An entropy bound for a polygonal well

A particle in the plane has H = −∇² + N (ħ²/2m = 1), where N = max[−3x − y, x − y, 2x, 3x + 3y, 2y − x]. Enclose its lowest energy E₀.

Bounds are rounded outwards (lower ones down, upper ones up). Percentage gaps come from the rounded numbers as printed.

Cut the polygon N ≤ 1 into triangles from the origin. The polygon's sides are
  −3x − y = 1 from (−3/7, 2/7) to (0, −1): area 3/14, |∇N|² = 10
  x − y = 1 from (0, −1) to (1/2, −1/2): area 1/4, |∇N|² = 2
  2x = 1 from (1/2, −1/2) to (1/2, −1/6): area 1/12, |∇N|² = 4
  3x + 3y = 1 from (1/2, −1/6) to (−1/9, 4/9): area 11/108, |∇N|² = 18
  2y − x = 1 from (−1/9, 4/9) to (−3/7, 2/7): area 5/63, |∇N|² = 5
So its area is A = 3/14 + 1/4 + 1/12 + 11/108 + 5/63 = 551/756, and |∇N|² has the mean μ = (15/7 + 1/2 + 1/3 + 11/6 + 25/63)/(551/756) = 3936/551.

The logarithmic Sobolev inequality and Gibbs's principle give βE₀ ≥ 2 + ln(πβ/Z) for every β > 0, where Z = ∫exp(−βN) = 2A/β². The best β makes the right side 3. The logarithmic Sobolev bound is E₀ ≥ 3(π/(2eA))^(1/3) = 3(378π/(551e))^(1/3) > 2.77.

The state exp(−aN²/2) has the energy μa + √(π/(4a)). The best width of the trial state gives E₀ ≤ 3(πμ/16)^(1/3) = 3(246π/551)^(1/3) < 3.36.

So 2.77 ≤ E₀ ≤ 3.36, a gap of 18% of the upper bound. A grid gives about 2.98 (uncertified).